Testing the pair occupations of five fermion modes

Let pᵢ = ⟨nᵢ⟩ and pᵢⱼ = ⟨nᵢnⱼ⟩, in percent. Does any state, with any mixture of particle numbers, have these values?
  (a) p₁ = 42, p₂ = 34, p₃ = 80, p₄ = 40, p₅ = 34, p₁₂ = 8, p₁₃ = 42, p₁₄ = 6, p₁₅ = 14, p₂₃ = 30, p₂₄ = 12, p₂₅ = 4, p₃₄ = 32, p₃₅ = 30, p₄₅ = 6
  (b) p₁ = 46, p₂ = 30, p₃ = 60, p₄ = 36, p₅ = 24, p₁₂ = 8, p₁₃ = 30, p₁₄ = 8, p₁₅ = 6, p₂₃ = 22, p₂₄ = 6, p₂₅ = 2, p₃₄ = 28, p₃₅ = 18, p₄₅ = 6
  (c) p₁ = 46, p₂ = 32, p₃ = 34, p₄ = 24, p₅ = 38, p₁₂ = 16, p₁₃ = 10, p₁₄ = 8, p₁₅ = 8, p₂₃ = 0, p₂₄ = 0, p₂₅ = 12, p₃₄ = 0, p₃₅ = 12, p₄₅ = 4
  (d) p₁ = 50, p₂ = 54, p₃ = 54, p₄ = 48, p₅ = 42, p₁₂ = 16, p₁₃ = 24, p₁₄ = 26, p₁₅ = 12, p₂₃ = 30, p₂₄ = 28, p₂₅ = 14, p₃₄ = 26, p₃₅ = 24, p₄₅ = 18

(a) A two-body density matrix must obey the N-representability conditions D, G and Q. Their diagonal parts say that a pair's four outcomes have nonnegative probabilities, pᵢⱼ, pᵢ − pᵢⱼ, pⱼ − pᵢⱼ and 100 − pᵢ − pⱼ + pᵢⱼ:
modes | both | first only | second only | neither
1 2 | 8 | 34 | 26 | 32
1 3 | 42 | 0 | 38 | 20
1 4 | 6 | 36 | 34 | 24
1 5 | 14 | 28 | 20 | 38
2 3 | 30 | 4 | 50 | 16
2 4 | 12 | 22 | 28 | 38
2 5 | 4 | 30 | 30 | 36
3 4 | 32 | 48 | 8 | 12
3 5 | 30 | 50 | 4 | 16
4 5 | 6 | 34 | 28 | 32
For three modes, the unknown ⟨nᵢnⱼnₖ⟩ cancels between opposite outcomes. All three agree with probability 100 − pᵢ − pⱼ − pₖ + pᵢⱼ + pᵢₖ + pⱼₖ (the T1 condition), and i alone differs with pᵢ − pᵢⱼ − pᵢₖ + pⱼₖ (T2):
modes | agree | each alone differs
1 2 3 | 24 | 22, 38, 16
1 2 4 | 10 | 40, 20, 30
1 2 5 | 16 | 24, 36, 24
1 3 4 | 18 | 26, 12, 44
1 3 5 | 30 | 16, 22, 32
1 4 5 | 10 | 28, 42, 20
2 3 4 | 20 | 24, 30, 26
2 3 5 | 16 | 30, 24, 30
2 4 5 | 14 | 24, 26, 36
3 4 5 | 14 | 24, 32, 30

All pass. But X = n₁ + n₂ − n₃ + n₄ + n₅ is a whole number, so X(X − 1)/2 ≥ 0. As n² = n, its mean in percent would be
  p₃ + p₁₂ − p₁₃ + p₁₄ + p₁₅ − p₂₃ + p₂₄ + p₂₅ − p₃₄ − p₃₅ + p₄₅ = 80 + 8 − 42 + 6 + 14 − 30 + 12 + 4 − 32 − 30 + 6 = −4,
so no state has these values.

(b) For pairs:
modes | both | first only | second only | neither
1 2 | 8 | 38 | 22 | 32
1 3 | 30 | 16 | 30 | 24
1 4 | 8 | 38 | 28 | 26
1 5 | 6 | 40 | 18 | 36
2 3 | 22 | 8 | 38 | 32
2 4 | 6 | 24 | 30 | 40
2 5 | 2 | 28 | 22 | 48
3 4 | 28 | 32 | 8 | 32
3 5 | 18 | 42 | 6 | 34
4 5 | 6 | 30 | 18 | 46
For triples:
modes | agree | each alone differs
1 2 3 | 24 | 30, 30, 16
1 2 4 | 10 | 36, 24, 30
1 2 5 | 16 | 34, 26, 24
1 3 4 | 24 | 36, 10, 30
1 3 5 | 24 | 28, 18, 30
1 4 5 | 14 | 38, 28, 20
2 3 4 | 30 | 30, 16, 24
2 3 5 | 28 | 24, 22, 26
2 4 5 | 24 | 28, 26, 22
3 4 5 | 32 | 20, 20, 28

All pass. But X = n₁ + n₂ − n₃ + n₄ + n₅ is a whole number, so X(X − 1)/2 ≥ 0. Its mean in percent would be
  p₃ + p₁₂ − p₁₃ + p₁₄ + p₁₅ − p₂₃ + p₂₄ + p₂₅ − p₃₄ − p₃₅ + p₄₅ = 60 + 8 − 30 + 8 + 6 − 22 + 6 + 2 − 28 − 18 + 6 = −2,
so no state has these values.

(c) For pairs:
modes | both | first only | second only | neither
1 2 | 16 | 30 | 16 | 38
1 3 | 10 | 36 | 24 | 30
1 4 | 8 | 38 | 16 | 38
1 5 | 8 | 38 | 30 | 24
2 3 | 0 | 32 | 34 | 34
2 4 | 0 | 32 | 24 | 44
2 5 | 12 | 20 | 26 | 42
3 4 | 0 | 34 | 24 | 42
3 5 | 12 | 22 | 26 | 40
4 5 | 4 | 20 | 34 | 42
For triples:
modes | agree | each alone differs
1 2 3 | 14 | 20, 26, 40
1 2 4 | 22 | 22, 24, 32
1 2 5 | 20 | 34, 12, 34
1 3 4 | 14 | 28, 32, 26
1 3 5 | 12 | 40, 20, 28
1 4 5 | 12 | 34, 20, 34
2 3 4 | 10 | 32, 34, 24
2 3 5 | 20 | 32, 34, 14
2 4 5 | 22 | 24, 32, 22
3 4 5 | 20 | 26, 32, 22

All pass. But X = n₁ + 2n₂ + 2n₃ + 2n₄ + n₅ − 2 is a whole number, so X(X − 1)/2 ≥ 0. Its mean in percent would be
  300 − 2p₁ − 3p₂ − 3p₃ − 3p₄ − 2p₅ + 2p₁₂ + 2p₁₃ + 2p₁₄ + p₁₅ + 4p₂₃ + 4p₂₄ + 2p₂₅ + 4p₃₄ + 2p₃₅ + 2p₄₅ = 300 − 92 − 96 − 102 − 72 − 76 + 32 + 20 + 16 + 8 + 24 + 24 + 8 = −6,
so no state has these values.

(d) For pairs:
modes | both | first only | second only | neither
1 2 | 16 | 34 | 38 | 12
1 3 | 24 | 26 | 30 | 20
1 4 | 26 | 24 | 22 | 28
1 5 | 12 | 38 | 30 | 20
2 3 | 30 | 24 | 24 | 22
2 4 | 28 | 26 | 20 | 26
2 5 | 14 | 40 | 28 | 18
3 4 | 26 | 28 | 22 | 24
3 5 | 24 | 30 | 18 | 28
4 5 | 18 | 30 | 24 | 28
For triples:
modes | agree | each alone differs
1 2 3 | 12 | 40, 32, 16
1 2 4 | 18 | 36, 36, 10
1 2 5 | −4 | 36, 36, 32
1 3 4 | 24 | 26, 30, 20
1 3 5 | 14 | 38, 18, 30
1 4 5 | 16 | 30, 16, 38
2 3 4 | 28 | 22, 26, 24
2 3 5 | 18 | 34, 14, 34
2 4 5 | 16 | 30, 16, 38
3 4 5 | 24 | 22, 28, 26

The negative entry for modes 1, 2 and 5 rules them out. In another form, X = n₁ + n₂ + n₅ − 1 is a whole number, so X(X − 1)/2 ≥ 0. Its mean in percent would be
  100 − p₁ − p₂ − p₅ + p₁₂ + p₁₅ + p₂₅ = 100 − 50 − 54 − 42 + 16 + 12 + 14 = −4,
so no state has these values.